Barta's bound for the Heisenberg model on a 16-site fragment of the body-centred cubic lattice

For 16 spins 1/2, H = Σ Sᵢ·Sⱼ over 31 bonds: 1–2, 1–3, 1–4, 2–5, 2–6, 2–7, 3–5, 3–7, 3–8, 4–6, 4–7, 5–9, 5–10, 6–9, 7–9, 7–10, 7–12, 8–10, 8–11, 8–12, 9–14, 10–13, 10–14, 10–15, 11–13, 11–15, 12–14, 12–15, 13–16, 14–16, 15–16. Bound the lowest energy E with total Sᶻ = 0, and the step from E to the lowest energy with Sᶻ = 1.

Bounds are rounded outwards (lower ones down, upper ones up) unless marked “about”. Errors and the step's range come from the printed bounds.

Rotating the sublattice {1,5,6,7,8,13,14,15} by π about z (Marshall) makes every exchange element −1/2, so E ≥ min Hψ/ψ for any ψ > 0 on the 12,870 configurations with 8 spins down. By Lieb–Mattis the ground state has spin (8 − 8)/2 = 0, so E is its energy. If a counts antiparallel bonds, ψ = 1 has Hψ/ψ = 7.75 − a. As a is at most 31 and averages 31×2×8×8/(16×15) = 248/15, −23.25 ≤ E ≤ −8.783.

Take ψ = tᵃ with t = 1.22. Exchanging an antiparallel bond's spins adds −½t^(the change in a) to the diagonal energy. The worst configuration at 12 of the 21 values of a:
a | configurations | down spins of the worst | Hψ/ψ
31 | 2 | {1,5,6,7,8,13,14,15} | −7.75 − ½(4t⁻⁴ + 8t⁻⁵ + 8t⁻⁶ + 2t⁻⁷ + 8t⁻⁸ + t⁻¹⁰) ≥ −12.478
26 | 22 | {2,3,4,8,9,13,14,15} | −5.25 − ½(8t⁻² + 6t⁻³ + 8t⁻⁴ + 4t⁻⁵) ≥ −12.136
24 | 68 | {1,5,6,7,11,12,13,14} | −4.25 − ½(2t² + 2t + 1 + 2t⁻¹ + t⁻² + t⁻³ + 7t⁻⁴ + 4t⁻⁵ + 4t⁻⁶) ≥ −11.816
22 | 164 | {1,5,6,7,10,11,13,14} | −3.25 − ½(2t⁴ + t² + 2t + 1 + t⁻¹ + 2t⁻² + t⁻³ + 6t⁻⁴ + 4t⁻⁵ + 2t⁻⁶) ≥ −11.685
21 | 370 | {1,5,6,8,10,13,14,15} | −2.75 − ½(t¹⁰ + 12t⁻² + 8t⁻³) ≥ −12.637
20 | 620 | {2,4,7,8,9,10,13,15} | −2.25 − ½(2t⁴ + 2t² + 4 + 2t⁻¹ + 6t⁻² + 4t⁻³) ≥ −11.891
18 | 1576 | {1,5,6,8,10,12,14,15} | −1.25 − ½(2t⁶ + t⁵ + 4t + 2 + 5t⁻² + 4t⁻³) ≥ −12.120
16 | 2278 | {2,4,5,7,10,12,13,15} | −0.25 − ½(4t⁴ + 4t² + 4t + 4) ≥ −12.098
14 | 1292 | {3,4,5,7,8,9,10,13} | 0.75 − ½(t⁶ + 4t⁴ + t³ + 3t² + 2t + 3) ≥ −11.190
12 | 304 | {2,3,5,7,8,10,12,15} | 1.75 − ½(2t⁵ + 4t⁴ + 4t³ + 2t) ≥ −10.236
10 | 66 | {3,5,7,8,9,10,12,14} | 2.75 − ½(6t⁵ + 4t⁴) ≥ −9.789
5 | 2 | {1…7,9} | 5.25 − ½(5t⁶) ≥ −2.994
The other values of a give at least −12.360, so E ≥ −12.637. Raising t worsens the row a = 21, and lowering it a = 31. Numerically, those values of a hold 7.8% and 15% of the true state's weight.

For comparison, H is the sum of the stars of 3, 4 and 6 bonds around {1,5,6,7,8,13,14,15}, with the minima −(3 + 2)/4, −(4 + 2)/4 and −(6 + 2)/4, so E ≥ −3×1.25 − 4×1.5 − 2 = −11.75.

The eigenvector certifies −11.01719 ≤ E ≤ −11.01718. Barta's and Rayleigh's bounds, each optimized, with parameters counted after symmetry and errors relative to that upper end:
  tᵃ (1 parameter): −12.568 (14%) and −10.632 (3.5%)
  a factor per bond (11 parameters, 0.1 s): −11.906 (8.1%) and −10.776 (2.2%)
  + pairs at distance 2 (26 parameters, 0.4 s): −11.651 (5.8%) and −10.887 (1.2%)
  + all pairs (36 parameters, 0.9 s): −11.525 (4.6%) and −10.945 (0.66%)
Rayleigh's best t is about 1.291, and at its unrounded value Barta's bound is about −14.6.

With 7 spins down, such functions give [−11.014, −10.407]. So by them alone the singlet–triplet gap lies between −11.014 + 10.945 = −0.069 and −10.407 + 11.525 = 1.118, which doesn't even show its sign. That sector's eigenvector certifies [−10.44421, −10.44420], and the two eigenvectors narrow the difference to [0.57297, 0.57299].